Kambe's coupling scheme for a Heisenberg magnet on a graph of six sites and ten bonds

Site i has spin sᵢ and spin vector Sᵢ (ħ = 1). Find the lowest eigenvalue E₀, and the fields h at which the magnetization jumps when −hΣᵢ Sᵢᶻ is added, for
  (a) H = S₁·S₂ + S₁·S₄ + S₁·S₅ + S₁·S₆ + S₂·S₄ + S₂·S₅ + S₂·S₆ + S₃·S₄ + S₃·S₅ + S₃·S₆, with all spins 1/2
  (b) H = 5S₁·S₂ + 2S₁·S₄ + 2S₁·S₅ + 2S₁·S₆ + 2S₂·S₄ + 2S₂·S₅ + 2S₂·S₆ + 2S₃·S₄ + 2S₃·S₅ + 2S₃·S₆, with all spins 1
  (c) H = 3S₁·S₂ + S₁·S₄ + S₁·S₅ + S₁·S₆ + S₂·S₄ + S₂·S₅ + S₂·S₆ + S₃·S₄ + S₃·S₅ + S₃·S₆, with spin 1/2 on sites 1, 2, 4, 5 and 6; 5/2 on site 3
  (d) H = 5S₁·S₂ + S₁·S₄ + S₁·S₅ + S₁·S₆ + S₂·S₄ + S₂·S₅ + S₂·S₆ + S₃·S₄ + S₃·S₅ + S₃·S₆, with all spins 1/2

(a) Let A = S₁ + S₂, B = A + S₃, C = S₅ + S₆, D = S₄ + C, S = B + D. Then
  H = S₁·S₂ + B·D = (1/2)A² − (1/2)B² − (1/2)D² + (1/2)S² − 3/4.
These squares commute, a group of spin p has the square p(p + 1), and only the triangle rule ties their spins. For each spin of each group, keep the least sum of the terms within it, with the spins of its two parts that reach it:
  For A, spin 0 gives 0; 1 gives 1
  For B, spin 1/2 from (0, 1/2) gives −3/8; 3/2 from (1, 1/2) gives 1 − 15/8 = −7/8
  For C, spin 0 gives 0; 1 gives 0
  For D, spin 1/2 from (1/2, 0) gives −3/8; 3/2 from (1/2, 1) gives −15/8
  For S, spin 0 from (3/2, 3/2) gives −7/8 − 15/8 = −11/4; 1 from (3/2, 3/2) gives −7/8 − 15/8 + 1 = −7/4; 2 from (3/2, 3/2) gives −7/8 − 15/8 + 3 = 1/4; 3 from (3/2, 3/2) gives −7/8 − 15/8 + 6 = 13/4

So E₀ = −11/4 − 3/4 = −7/2, at total spin 0. Minimizing each square separately would give −9/2, 29% too low. The slopes of the lower convex hull of the last line are the fields: the magnetization jumps to 1 at h = 1, to 2 at h = 2 and to 3 at h = 3.

(b) With the same groups,
  H = 5S₁·S₂ + 2B·D = (5/2)A² − B² − D² + S² − 10.
The least partial sums are
  For A, spin 0 gives 0; 1 gives 5; 2 gives 15
  For B, spin 0 from (1, 1) gives 5; 1 from (0, 1) gives −2; 2 from (1, 1) gives 5 − 6 = −1; 3 from (2, 1) gives 15 − 12 = 3
  For C, spin 0 gives 0; 1 gives 0; 2 gives 0
  For D, spin 0 from (1, 1) gives 0; 1 from (1, 0) gives −2; 2 from (1, 1) gives −6; 3 from (1, 2) gives −12
  For S, spin 0 from (3, 3) gives 3 − 12 = −9; 1 from (2, 3) gives −1 − 12 + 2 = −11; 2 from (1, 3) gives −2 − 12 + 6 = −8; 3 from (1, 3) gives −2 − 12 + 12 = −2; 4 from (1, 3) gives −2 − 12 + 20 = 6; 5 from (2, 3) gives −1 − 12 + 30 = 17; 6 from (3, 3) gives 3 − 12 + 42 = 33

So E₀ = −11 − 10 = −21, at total spin 1. Minimizing each square separately would give −34, 62% too low. The magnetization jumps to 2 at h = 3, to 3 at h = 6, to 4 at h = 8, to 5 at h = 11 and to 6 at h = 16.

(c) With the same groups,
  H = 3S₁·S₂ + B·D = (3/2)A² − (1/2)B² − (1/2)D² + (1/2)S² − 9/4.
The least partial sums are
  For A, spin 0 gives 0; 1 gives 3
  For B, spin 3/2 from (1, 5/2) gives 3 − 15/8 = 9/8; 5/2 from (0, 5/2) gives −35/8; 7/2 from (1, 5/2) gives 3 − 63/8 = −39/8
  For C, spin 0 gives 0; 1 gives 0
  For D, spin 1/2 from (1/2, 0) gives −3/8; 3/2 from (1/2, 1) gives −15/8
  For S, spin 0 from (3/2, 3/2) gives 9/8 − 15/8 = −3/4; 1 from (5/2, 3/2) gives −35/8 − 15/8 + 1 = −21/4; 2 from (7/2, 3/2) gives −39/8 − 15/8 + 3 = −15/4; 3 from (7/2, 3/2) gives −39/8 − 15/8 + 6 = −3/4; 4 from (7/2, 3/2) gives −39/8 − 15/8 + 10 = 13/4; 5 from (7/2, 3/2) gives −39/8 − 15/8 + 15 = 33/4

So E₀ = −21/4 − 9/4 = −15/2, at total spin 1. Minimizing each square separately would give −12, 60% too low. The magnetization jumps to 2 at h = 3/2, to 3 at h = 3, to 4 at h = 4 and to 5 at h = 5.

(d) With the same groups,
  H = 5S₁·S₂ + B·D = (5/2)A² − (1/2)B² − (1/2)D² + (1/2)S² − 15/4.
The least partial sums are
  For A, spin 0 gives 0; 1 gives 5
  For B, spin 1/2 from (0, 1/2) gives −3/8; 3/2 from (1, 1/2) gives 5 − 15/8 = 25/8
  For C, spin 0 gives 0; 1 gives 0
  For D, spin 1/2 from (1/2, 0) gives −3/8; 3/2 from (1/2, 1) gives −15/8
  For S, spin 0 from (1/2, 1/2) gives −3/8 − 3/8 = −3/4; 1 from (1/2, 3/2) gives −3/8 − 15/8 + 1 = −5/4; 2 from (1/2, 3/2) gives −3/8 − 15/8 + 3 = 3/4; 3 from (3/2, 3/2) gives 25/8 − 15/8 + 6 = 29/4

So E₀ = −5/4 − 15/4 = −5, at total spin 1. Minimizing each square separately would give −15/2, 50% too low. The magnetization jumps to 2 at h = 2 and to 3 at h = 13/2.